Three electrons on a sphere around a monopole

Three electrons move on a continuous sphere of radius R = 3 bohr, pierced evenly by three flux quanta (all Landau levels, no Zeeman term). In units of R and ħ²/mR², and with kinetic momenta π, H = Σ½πᵢ² + ΣV over three pairs, with V = 3/r along the chord r. E is the lowest level with S = 1/2, L = 1/2.

Bounds are rounded outwards (lower ones down, upper ones up). Gaps come from the printed numbers.

Shells l = 3/2, 5/2, 7/2, 9/2, … have energies 0.75, 3.25, 6.75, 11.25, … This symmetry first occurs in the configuration (3/2)³, and has 1, 2, 2, 1, 1, 4, 2, … multiplets at kinetic energies 2.25, 4.75, 7.25, 8.25, 9.75, 10.75, 13.25, … So r ≤ 2 gives E ≥ 2.25 + 3 × 1.5 = 6.75.

In Legendre polynomials 1/r = ΣPₖ and r = 4/3 − (4/5)P₁ − (4/21)P₂ − (4/45)P₃ − … By exchange symmetry and angular momentum J, that state and the first of some other symmetries have these numbers of pairs.
pair | J | ⟨1/r⟩ = ⟨P₀⟩ + ⟨P₁⟩ + … | ⟨r⟩ | S = 1/2, L = 1/2 | S = 3/2, L = 3/2 | S = 1/2, L = 3/2 | S = 1/2, L = 5/2
(3/2)², antisymmetric | 0 | 1 − 3/5 + 1/5 − 1/35 = 4/7 | 16/9 | 0 | 1/2 | 5/4 | 0
(3/2)², antisymmetric | 2 | 1 − 3/25 − 3/25 − 1/175 = 132/175 | 2288/1575 | 3/2 | 5/2 | 1/4 | 3/2
(3/2)², symmetric | 1 | 1 − 11/25 + 1/25 + 3/175 = 108/175 | 176/105 | 3/2 | 0 | 9/20 | 7/10
(3/2)², symmetric | 3 | 1 + 9/25 + 1/25 + 1/1225 = 1716/1225 | 2288/2205 | 0 | 0 | 21/20 | 4/5
For S = 1/2, L = 1/2, first order is 2.25 + 3 × (1.1314 + 0.9257), so E ≤ 8.422. Bazley's V ≥ Π(ΠV⁻¹Π)⁻¹Π, with Π projecting on this configuration, puts 1/⟨r⟩ for ⟨1/r⟩, giving 2.25 + 3 × (1.0326 + 0.8949) ≈ 8.033, but the untouched levels start at 4.75, so only that much is proved.

Projecting V + c on all products under a kinetic cut leaves the others above cut − 3c. For example 1/(V + 8.8) ≈ 0.0876 − 0.0158P₁ − 0.0110P₂ − 0.00816P₃ − … Against Rayleigh–Ritz there, relative to the Coulomb shift 6.03:
cut | multiplets | c | lower | upper | gap | time
8.25 | 5 | 0 | 8.248 | 8.308 | 1.0% | 30 ms
13.25 | 11 | 1.6 | 8.270 | 8.290 | 0.33% | 60 ms
21.25 | 26 | 4.3 | 8.2788 | 8.2837 | 0.081% | 0.19 s
34.75 | 60 | 8.8 | 8.2810 | 8.2825 | 0.025% | 1.7 s
At the last cut c = 0 would give 8.2795. Altogether 8.2810 ≤ E ≤ 8.2825. In the trial state's main configurations, the projected (and trial) state has weight 0.975 (0.975) in (3/2)³, 0.012 (0.012) in (3/2)(5/2)², 0.011 (0.011) in (3/2)²(5/2) and 0.001 (0.001) in (3/2)(5/2)(7/2), and its pairs average P₁ ≈ −0.321 (−0.321), P₂ ≈ −0.051 (−0.052) and P₃ ≈ 0.030 (0.030).

The same method encloses those other symmetries' lowest levels.
symmetry | first in | first order | lowest level | against E
S = 3/2, L = 3/2 | (3/2)³ | 2.25 + 3 × (0.2857 + 1.8857) ≈ 8.764 | [8.5172, 8.5192] | 0.2347 to 0.2382 above
S = 1/2, L = 3/2 | (3/2)³ | 2.25 + 3 × (0.7143 + 0.1886 + 0.2777 + 1.4709) ≈ 10.205 | [8.979, 9.003] | 0.6965 to 0.7220 above
S = 1/2, L = 5/2 | (3/2)³ | 2.25 + 3 × (1.1314 + 0.4320 + 1.1207) ≈ 10.302 | [9.131, 9.146] | 0.8485 to 0.8650 above